Moment hierarchy for the mixed-field Ising antiferromagnet on the hyperkagome lattice, g = 1, h = 0.6

Spins 1/2 with Pauli matrices X, Y, Z sit on the infinite hyperkagome lattice (corner-sharing triangles in three dimensions). Its 3D cell has six sites (A1 to A6), and A4(0,1,0) is A4 shifted by (0,1,0) cells. Each cell's twelve bonds are equivalent, with J = 1: A1–A2, A1–A3, A1–A4, A1–A5, A2–A4(0,1,0), A2–A5, A2–A6(1,1,0), A3–A4, A3–A5(0,0,1), A3–A6, A4–A6(1,0,0), A5–A6(0,0,−1).
H = Σ J ZᵢZⱼ − h Σ Xᵢ − g Σ Zᵢ counts each bond once, with g = 1 and h = 0.6. Bound the ground-state energy per site, e.

Bounds and proved ranges are rounded outwards (lower ends down, upper ends up), and a tiny safety margin can shift even round values. Gaps and percentages come from the printed numbers.

Let z be the mean of ⟨ZZ⟩ over the bonds, x that of ⟨X⟩ over the sites and m that of ⟨Z⟩ over the sites. Then e = 2z − 0.6 x − m. Squares give a first bound. Products are symmetrized, so that anticommuting strings cancel, and a string outside H is bounded by ±1.
Call A1 site 0 and A2, A3, A4, A5 sites 1 to 4, with T₁ = Z₀Z₁+Z₀Z₂+Z₀Z₃+Z₀Z₄, T₂ = X₀ and T₃ = Z₀. For V = −2.42 − 0.72 T₁ + T₂ + 0.76 T₃,
  0 ≤ V² = 5.8564 + 3.4848 T₁ − 4.84 T₂ − 3.6784 T₃ + 0.5184 T₁² − 1.44 T₁T₂ − 1.0944 T₁T₃ + T₂² + 1.52 T₂T₃ + 0.5776 T₃².
On average T₁ = 4z, T₂ = x, T₃ = m, T₁² ≤ 12 + 4z, T₁T₂ = 0, T₁T₃ = 4m, T₂² = 1, T₂T₃ = 0 and T₃² = 1, so 16.0128 z − 4.84 x − 8.056 m ≥ −13.6548.
Multiplying by 0.1241 gives e ≥ −1.69457 + R, with the remainder R = 0.01282 z + 0.00065 x − 0.00026 m (rounded away from zero). Since z ≥ −1, x ≥ −1 and m ≤ 1, R ≥ −0.01373. So e ≥ −1.7083.

Any state bounds e from above. These repeat a unit along the given cell vectors, perhaps with commuting or disjoint gates on top, so that interval arithmetic can evaluate them on the infinite lattice.
optimized unit | repeated by | e ≤
six unentangled spins | (1,0,0) (0,1,0) (0,0,1) | −1.1241
six spins with 12 commuting gates exp(−iθSᶻSᶻ), one a bond, in local axes | (1,0,0) (0,1,0) (0,0,1) | −1.1321
one 15-site and one 9-site cluster | (2,2,0) (1,0,1) (0,1,1) | −1.1299
one 15-site and one 9-site cluster joined by four 4-site and one 3-site gate | (2,2,0) (1,0,1) (0,1,1) | −1.1343

The matrix ⟨P†Q⟩ over any list of operators is positive semidefinite in every state. A ground state averaged over symmetries keeps its energy, so entries can be equated under translations and 24 point operations, and many vanish or coincide by spin symmetries and time reversal. Optimizing over the remaining entries, or moments, is a semidefinite program, whose dual certificate is verified in interval arithmetic. The list is centred on A1, with 1 included, and reach is the sum of an operator's sites' distances from the centre, in bonds. For example, with A1, A2, A3, A4 as sites 0 to 3, the matrix's real part includes
P \ Q | Z₀ | Z₁ | Z₂ | Z₃ | iY₀
Z₀ | 1 | z | z | z | x
Z₁ | z | 1 | ⟨Z₁Z₂⟩ | ⟨Z₁Z₃⟩ | 0
Z₂ | z | ⟨Z₁Z₂⟩ | 1 | z | 0
Z₃ | z | ⟨Z₁Z₃⟩ | z | 1 | 0
iY₀ | x | 0 | 0 | 0 | 1

rung | operators added (how many) | moments | e ≥ | relative gap to −1.1343 | uncertified z, x, m | seconds
1 | X, Y, Z to reach 1 (15); H's own bond strings to reach 1 (4) | 20 | −1.2430 | 9.6% | −0.39, 0.50, 0.15 | <0.1
2 | X, Y, Z to reach 3 (87); H's own bond strings to reach 3 (14) | 240 | −1.2055 | 6.3% | −0.32, 0.59, 0.21 | 0.2
3 | other Pauli strings on bonds to reach 2 (48) | 568 | −1.1617 | 2.4% | −0.30, 0.54, 0.23 | 0.4
4 | products of spins two steps apart to reach 2 (108) | 1364 | −1.1570 | 2.0% | −0.30, 0.53, 0.23 | 3
5 | H's own bond strings to reach 4 (18); other Pauli strings on bonds to reach 4 (144); three-spin products to reach 2 (162) | 4097 | −1.1510 | 1.5% | −0.30, 0.53, 0.23 | 29
Three-spin products live on connected triples.

Starting from rung 4's −1.1570, each group of operators is either dropped or extended by one shell, and the extensions' gains were used to choose rung 5:
operators | e ≥ if dropped | next reach (how many) | moments | e ≥ if extended
X, Y, Z | −1.1643 | 4 (183) | 2522 | −1.1564
H's own bond strings | −1.1858 | 4 (18) | 1429 | −1.1569
other Pauli strings on bonds | −1.1772 | 3 (112) | 2092 | −1.1530
products of spins two steps apart | −1.1617 | 3 (180) | 2220 | −1.1558
three-spin products | absent | 2 (162) | 2270 | −1.1539
Dropping H's own bond strings costs most, 0.0288 or 127% of that rung's gap. Of the extensions that were run, that of other Pauli strings on bonds gains most, 0.004 or 18% of that rung's gap.

Rung 5 raises the −1.7083 worked out above to −1.1510, with a separate certificate that isn't printed. So −1.1510 ≤ e ≤ −1.1343, which is 0.0102 to 0.0269 below the unentangled state's −1.1241. Diagonalizing 12 sites with periods (1,1,0) (1,0,1) (0,1,1) gives an uncertified −1.1522, which the lower bound rules out for the infinite lattice. Minimizing and maximizing a mean under rung 4 and e ≤ −1.1343 bounds it too.
symmetry-averaged mean | rung 5, uncertified | best trial state | proved range
z | −0.300 | −0.309 | −0.331 to −0.243
x | 0.527 | 0.443 | 0.335 to 0.709
m | 0.234 | 0.249 | 0.143 to 0.305
ZZ on A1–A6 (2 steps) | 0.220 | not run | −0.167 to 0.852
ZZ on A1–A2(0,−1,0) (2 steps) | 0.220 | not run | −0.316 to 0.680
ZZ on A1–A2(0,0,1) (3 steps) | −0.023 | not run | −0.331 to 0.404
ZZ on A1–A2(−1,−1,0) (3 steps) | −0.025 | not run | not run
ZZ on A1–A1(1,0,0) (4 steps) | 0.090 | not run | not run

At other values of h, rung 4 and a state with commuting gates, its repeating unit and angles chosen afresh for each row, give these bounds, beside the rung's uncertified means:
h | e ≥ | e ≤ | relative gap | z | x | m | ZZ on A1–A6
0 | −1.0001 | −0.9999 | 0.020% | −0.33 | 0.00 | 0.33 | 0.33
0.2 | −1.0159 | −1.0154 | 0.049% | −0.33 | 0.16 | 0.32 | 0.32
0.4 | −1.0674 | −1.0602 | 0.68% | −0.32 | 0.36 | 0.28 | 0.28
0.8 | −1.2778 | −1.2301 | 3.9% | −0.27 | 0.67 | 0.20 | 0.17
1 | −1.4202 | −1.3585 | 4.5% | −0.25 | 0.75 | 0.18 | 0.14
1.4 | −1.7428 | −1.7098 | 1.9% | −0.20 | 0.85 | 0.16 | 0.10